The three lowest ¹S levels of Be²⁺, with the repulsion screened at κ = 1

Two electrons move in continuous space around a fixed nucleus of charge 4. In atomic units,
H = p₁²/2 + p₂²/2 − 4/r₁ − 4/r₂ + exp(−r₁₂)/r₁₂.
The ¹S sector has L = 0, even parity and symmetry in the positions of 1 and 2. Its continuum starts at E∞ = −8, the 1s energy of Be³⁺. Enclose its lowest levels E₁ ≤ E₂ ≤ E₃, relative to the binding energies Bₖ = E∞ − Eₖ, taking the bound on E₄ from a homotopy.

Bounds and the final ranges are rounded outwards (lower ends down, upper ends up), but Ritz values along the path to the nearest. Gaps, shortfalls and margins come from the printed numbers, unless stated otherwise.

The start. Dropping exp(−r₁₂)/r₁₂ leaves the hydrogenic H(0), whose lowest ¹S levels are at least −16.0000 (1s²), −10.0000 (1s2s), −8.8889 (1s3s), −8.5000 (1s4s), −8.3200 (1s5s), −8.2223 (1s6s), −8.1633 (1s7s) and −8.1250 (1s8s).

The homotopy. H(t) = H(0) + t × exp(−r₁₂)/r₁₂ increases with t, so a lower bound on a level holds for all later t. Each step picks a t at which level j is still under the known bound ρ on level j + 1, and bounds level j by Temple's inequality, Eⱼ ≥ ⟨H⟩ − σ²/(ρ − ⟨H⟩), for a function of 101 terms with variance σ². It starts from H(0)'s level 8 less a small allowance, and rounds each bound down:
t | known | ⟨H(t)⟩ | σ² | new
1 | E₈ ≥ −8.1251 | −8.15590 | 2.22e-5 | E₇ ≥ −8.1567
1 | E₇ ≥ −8.1567 | −8.20233 | 4.03e-4 | E₆ ≥ −8.2112
1 | E₆ ≥ −8.2112 | −8.27684 | 0.001559 | E₅ ≥ −8.3006
1 | E₅ ≥ −8.3006 | −8.41046 | 0.005617 | E₄ ≥ −8.4616
So the index falls from 8 to 4, and that level's Ritz value at t = 1 is −8.4613.

The lowest Ritz values along the path, in the homotopy's space of 101 terms:
t | E₁ | E₂ | E₃ | E₄ | E₅
0 | −16.0000 | −10.0000 | −8.8889 | −8.5000 | −8.3200
0.25 | −15.5781 | −9.9055 | −8.8637 | −8.4899 | −8.3149
0.5 | −15.1730 | −9.8183 | −8.8396 | −8.4800 | −8.3099
0.75 | −14.7844 | −9.7381 | −8.8167 | −8.4705 | −8.3051
1 | −14.4119 | −9.6643 | −8.7950 | −8.4613 | −8.3003

Temple and Lehmann. Take the bound on E₄ as ρ = −8.4616. No level lies between E₃ and ρ, so (H − E₃)(H + 8.4616) ≥ 0. Any ψ with ⟨H⟩ < −8.4616 and variance σ² then gives E₃ ≥ ⟨H⟩ − σ²/(−8.4616 − ⟨H⟩). Temple's bound uses the third Rayleigh–Ritz function, and Lehmann's the function that maximizes the right-hand side, among
ψ = P(Ω) exp(−4r₁ − 1.7r₂) + P(Ω − 2) exp(−6r₁ − 6r₂) + (1 ↔ 2),
where each P(n) is any polynomial of degree n in r₁, r₂, r₁₂ (absent for n < 0). The table gives the Ritz upper bound, that function's variance, the two lower bounds, and the gap from Lehmann to Ritz.
Ω | terms | Ritz | σ² | Temple | Lehmann | gap/B₃ | seconds
1 | 4 | −0.99 | 157 | – | – | – | 0.03
2 | 11 | −8.48466 | 6.49 | −290 | −9.8 | 1.7 | 0.06
3 | 23 | −8.77587 | 0.378 | −10.0 | −8.875 | 0.12 | 0.1
4 | 42 | −8.79362 | 0.0493 | −8.95 | −8.8005 | 0.0087 | 0.2
5 | 69 | −8.79491 | 0.00258 | −8.8027 | −8.79544 | 6.7e-4 | 0.6
6 | 106 | −8.794970 | 1.96e-4 | −8.79556 | −8.795045 | 9.4e-5 | 0.9
7 | 154 | −8.794972 | 1.67e-5 | −8.795023 | −8.794991 | 2.4e-5 | 2
Up to Ω = 1 the Ritz value exceeds −8.4616, so no lower bound is given. At Ω = 3, by the unrounded values, Lehmann gives up about 0.011 in ⟨H⟩ to cut σ² from 0.378 to 0.0333. Interval arithmetic certifies −8.794991 ≤ E₃ ≤ −8.794972, and the upper bound gives the scale B₃ ≈ 0.7950.

A certificate of 10 terms:
ψ = (1 − 1.83r₂ − 0.055r₂r₁₂ − 0.239r₂³ + 0.295r₂⁴) exp(−4r₁ − 1.7r₂) + (−0.448r₂ + 0.413r₁₂ − 1.45r₁r₂ + 3.25r₂r₁₂ − 0.805r₁₂²) exp(−6r₁ − 6r₂) + (1 ↔ 2)
has ⟨H⟩ ≈ −8.7880 and σ² ≈ 0.0146. Subtracting 0.0146/0.3264 gives E₃ ≥ −8.833, which is 0.048 B₃ short of the upper bound. Refitting without each term in turn, with unrounded coefficients, multiplies the shortfall by 10, 8.8, 1.4, 1.7, 23, 1.2, 2.1, 2.0, 2.5, 1.8.

Where the slack in E₃ is. By quadrature, each range of the larger distance holds these shares of the Ritz function's probability and variance:
max(r₁, r₂) | probability at Ω = 6 | σ² at Ω = 3 | σ² at Ω = 6
below 0.1 | < 0.1% | 30.6% | 49.4%
0.1 to 0.7 | 2.1% | 44.0% | 30.1%
0.7 to 4 | 54.8% | 23.3% | 15.2%
4 to 9 | 43.1% | 2.1% | 5.1%
above 9 | < 0.1% | < 0.1% | 0.2%

Level 2. The lower bound on E₃, rounded down, now serves as ρ = −8.795, with
ψ = P(Ω) exp(−4r₁ − 2.5r₂) + P(Ω − 2) exp(−6r₁ − 6r₂) + (1 ↔ 2).
Ω | terms | Ritz | σ² | Temple | Lehmann | gap/B₂ | seconds
1 | 4 | −9.18 | 5.61 | −24 | −14.6 | 3.3 | 0.02
2 | 11 | −9.64 | 0.694 | −10.47 | −9.78 | 0.084 | 0.03
3 | 23 | −9.663 | 0.0558 | −9.728 | −9.675 | 0.0072 | 0.07
4 | 42 | −9.66426 | 0.00292 | −9.6677 | −9.6657 | 8.7e-4 | 0.1
5 | 69 | −9.664297 | 3.78e-4 | −9.66474 | −9.66452 | 1.3e-4 | 0.3
6 | 106 | −9.6642997 | 6.83e-5 | −9.664379 | −9.664343 | 2.6e-5 | 0.7
7 | 154 | −9.6642998 | 2.23e-5 | −9.664326 | −9.664313 | 7.9e-6 | 1
At Ω = 2, by the unrounded values, Lehmann gives up about 0.018 in ⟨H⟩ to cut σ² from 0.694 to 0.124. So −9.664313 ≤ E₂ ≤ −9.6642998, and the upper bound gives the scale B₂ ≈ 1.664.

A certificate of 9 terms:
ψ = (r₂ − 0.099r₁ + 0.19r₁₂ − 2.1r₂² − 0.29r₂r₁₂ + 0.83r₂³ − 0.45r₂⁴) exp(−4r₁ − 2.5r₂) + (0.5 + 1.3r₂) exp(−6r₁ − 6r₂) + (1 ↔ 2)
has ⟨H⟩ ≈ −9.6537 and σ² ≈ 0.0581. Subtracting 0.0581/0.8587 gives E₂ ≥ −9.722, which is 0.035 B₂ short of the upper bound. Refitted without each term in turn, the shortfall grows by factors of 4.3, 1.4, 4.7, 4.2, 2.8, 1.5, 1.9, 11, 3.0.

What mattered for E₂. With the space at Ω = 6 restricted in one way at a time, the unrounded bounds lie this far from the unrounded Ritz value at Ω = 7, in units of B₂:
restriction | terms | Ritz above | Lehmann below
full space | 106 | 7.3e-8 | 2.6e-5
without exp(−6r₁ − 6r₂) | 84 | 2.5e-6 | 4.8e-4
no r₁₂ in P | 37 | 0.0022 | 0.017
even powers of r₁₂ in P | 64 | 2.5e-4 | 0.015
P linear in r₁₂ | 64 | 8.3e-5 | 0.0062
P quadratic in r₁₂ | 83 | 3.6e-6 | 5.6e-4

Level 1. The lower bound on E₂, rounded down, now serves as ρ = −9.67, with
ψ = P(Ω) exp(−4r₁ − 4r₂) + P(Ω − 2) exp(−8.8r₁ − 8.8r₂) + (1 ↔ 2).
Ω | terms | Ritz | σ² | Temple | Lehmann | gap/B₁ | seconds
0 | 1 | −14.278 | 4.16 | −15.19 | −15.19 | 0.14 | 0.02
1 | 3 | −14.402 | 0.642 | −14.54 | −14.472 | 0.011 | 0.02
2 | 8 | −14.4114 | 0.0788 | −14.429 | −14.4207 | 0.0015 | 0.05
3 | 16 | −14.4118 | 0.0185 | −14.4158 | −14.4143 | 3.9e-4 | 0.07
5 | 47 | −14.411948 | 5.86e-4 | −14.41208 | −14.412025 | 1.2e-5 | 0.2
7 | 104 | −14.4119508 | 2.06e-5 | −14.4119552 | −14.4119533 | 3.9e-7 | 0.8
So −14.4119533 ≤ E₁ ≤ −14.4119508, and the upper bound gives the scale B₁ ≈ 6.412.

A certificate of 8 terms:
ψ = (1 + 0.3r₂ + 0.4r₁₂ − 0.29r₁r₂ + 0.37r₂r₁₂ − 0.27r₁₂² + 0.53r₂³) exp(−4r₁ − 4r₂) + (−11r₁r₂²) exp(−8.8r₁ − 8.8r₂) + (1 ↔ 2)
has ⟨H⟩ ≈ −14.4071 and σ² ≈ 0.0707. Subtracting 0.0707/4.7371 gives E₁ ≥ −14.423, which is 0.0017 B₁ short of the upper bound. Refitted without each term in turn, the shortfall grows by factors of 120, 2.1, 13, 1.8, 1.7, 4.1, 1.4, 1.5.

Uncertified moments of three trial functions for E₁, where a cusp is the mean logarithmic slope of ψ at contact:
function | Ritz, Ω = 2 | Lehmann, Ω = 2 | Ritz, Ω = 7
⟨r₁⟩ = ⟨r₂⟩ | 0.4102 | 0.4120 | 0.4101
⟨r₁₂⟩ | 0.6111 | 0.6126 | 0.6110
⟨1/r₁₂⟩ | 2.216 | 2.208 | 2.216
cusp in r₁ (Kato's value: −4) | −3.993 | −4.005 | −4.000
cusp in r₁₂ (Kato's value: 0.5) | 0.393 | 0.452 | 0.498

What the starting level buys:
start at t = 0 | steps in t | E₄ ≥ | margin over E₃'s upper bound, in B₃
E₄ ≥ −8.5 | none | −8.5 | 0.37
E₅ ≥ −8.32 | 1 | −8.462 | 0.42
E₆ ≥ −8.2223 | 1, 1 | −8.4617 | 0.42
E₇ ≥ −8.1633 | 1, 1, 1 | −8.4617 | 0.42
E₈ ≥ −8.1251 | 1, 1, 1, 1 | −8.4616 | 0.42

What follows. One unit of energy is about 27.211 eV, and the approximate values come from the lower ends. The last 2 columns show how far each lower bound falls short of the best upper one, divided by that level's scale.
k | Bₖ | ≈ Bₖ in eV | H(0) | Lehmann
1 | 6.4119508 to 6.4119533 | 174 | 0.25 | 3.9e-7
2 | 1.6642998 to 1.6643130 | 45.3 | 0.20 | 7.9e-6
3 | 0.794972 to 0.794991 | 21.6 | 0.12 | 2.4e-5
The fourth ¹S level is bound by at most 0.47.